Ising model on the square lattice, with J₁, J₃ and h

The infinite square lattice consists of the integer points (x, y), with metric R² = x² + y². Each site has a spin σ = ±1, and H = Σ J σᵢσⱼ − Σ h σᵢ, counting each pair once, with couplings labelled by symmetry class.

class | R² | example | pairs per site
1 | 1 | (0,0) to (1,0) | 2
3 | 4 | (0,0) to (2,0) | 2

Bound the ground-state energy per site, E₀, for (J₁, J₃, h) = (2, 1, 1), (5, 1, 1), (5, 3, 1) and (−3, 1, 1).

With spatial averages M = ⟨σ⟩ and C = ⟨σᵢσⱼ⟩, the energy per site is E = 2J₁C₁ + 2J₃C₃ − hM. An inequality that holds in every state of a small cluster can be averaged over all the cluster's symmetry images. That makes it a linear constraint on these moments in any configuration, periodic or not. Below, a, b, c, … are the values on a cluster's sites, in order, and brackets give the classes of their pairs. Each step adds a constraint that the last optimum violates, and minimizes E again. The steps were picked from a wider search, with the final certificate known.

For (2, 1, 1), E = −M + 4C₁ + 2C₃. Term by term, E ≥ −7 at the moments (M, C₁, C₃) = (1, −1, −1).
On the pair a (0,0), b (2,0) [in class 3], L₁ = ⟨(1−a)(1−b)⟩ = 1 − 2M + C₃ ≥ 0. It was −2 at the last optimum; now linear programming gives E ≥ −6 at (0, −1, −1).
On the straight row a (0,0), b (1,0), c (2,0) [ab, bc in class 1; ac in 3], ⟨(a+b+c)²⟩ = 3 + 4C₁ + 2C₃ ≥ 1, as the sum is odd, so L₂ = 1 + 2C₁ + C₃ ≥ 0. It was −2; now E ≥ −3 at (1, −1, 1).
On (0,0), (1,0) [in class 1], L₃ = ⟨(1−a)(1−b)⟩ = 1 − 2M + C₁ ≥ 0. It was −2; now E ≥ −7/3 at (1/3, −1/3, −1/3).
The certificate is E + 7/3 = (1/6)L₁ + (11/6)L₂ + (1/3)L₃, in which no term is negative. From above, a search of periodic cells suggests σ = −1 only where x − y ≡ 0 mod 3 (3-site cell). Per cell 4 of 6 and 4 of 6 pairs are antiparallel, which matches the optimum, so E₀ = −7/3.
Relative to the ordering energy (a uniformly random configuration’s energy minus this one’s), 7/3, the gap went 200%, 157%, 29%, 0, and dropping one constraint reopens it to 7.1% (L₁), 157% (L₂) or 29% (L₃). For general couplings the multipliers are (8J₃ + h − 4J₁)/6 on L₁, (4J₁ + 4J₃ − h)/6 on L₂ and (2J₁ − 4J₃ + h)/3 on L₃. Varying h alone, the proof holds for 0 ≤ h ≤ 12. Above 12 the structure is beaten by σ = +1 everywhere, with moments (1, 1, 1).

For (5, 1, 1), E = −M + 10C₁ + 2C₃. With L₁ to L₃, E ≥ −8 at (0, −1, 1).
The certificate is E + 8 = 2L₂ + (1/2)L₃ + (11/2)(1 + C₁). Take σ = −1 only where x + y ≡ 0 mod 2 (2-site √2×√2 cell). Per cell 4 of 4 and 0 of 4 pairs are antiparallel, which matches the optimum, so E₀ = −8.
Relative to the ordering energy, 8, dropping one constraint reopens the gap to 50% (L₂) or 13% (L₃). The simpler choice of σ = +1 everywhere has moments (1, 1, 1), so the certificate's nonzero terms are L₂ = 4 and 1 + C₁ = 2, and it lies 2·4 + (11/2)·2 = 19 above the lower bound.

For (5, 3, 1), E = −M + 10C₁ + 6C₃. With L₁ to L₃, E ≥ −6 at (0, 0, −1).
The certificate is E + 6 = (1/2)L₁ + 5L₂ + (1/2)(1 + C₃). Take σ = −1 only where x − y ≡ 0, 1 mod 4 (4-site cell). Per cell 4 of 8 and 8 of 8 pairs are antiparallel, which matches the optimum, so E₀ = −6.
Relative to the ordering energy, 6, dropping one constraint reopens the gap to 8.3% (L₁) or 167% (L₂). As C₁ = (1/2)L₂ − (1/2)(1 + C₃), any configuration within ε of E₀ has −ε ≤ C₁ ≤ (1/10)ε.

For (−3, 1, 1), E = −M − 6C₁ + 2C₃. With L₁ to L₃, E ≥ −8 at (0, 1, −1).
On the sites of L₂, (a−b+c)² ≥ 1 gives L₄ = 1 − 2C₁ + C₃ ≥ 0. It was −2; now E ≥ −5 at (1, 1, 1).
The certificate is E + 5 = (1/2)L₁ + (3/2)L₄ + 3(1 − C₁). Take σ = +1 everywhere. Per cell 0 of 2 and 0 of 2 pairs are antiparallel, which matches the optimum, so E₀ = −5.
Relative to the ordering energy, 5, the gap went 60%, 0, and dropping one constraint reopens it to 60% (L₄). Dropping just L₁ costs nothing. For general couplings the multipliers are h/2 on L₁, (4J₃ − h)/2 on L₄ and h − 2J₁ − 4J₃ on (1 − C₁). Varying h alone, the proof holds for 0 ≤ h ≤ 4.

The searches whose results were kept took 0.4 s.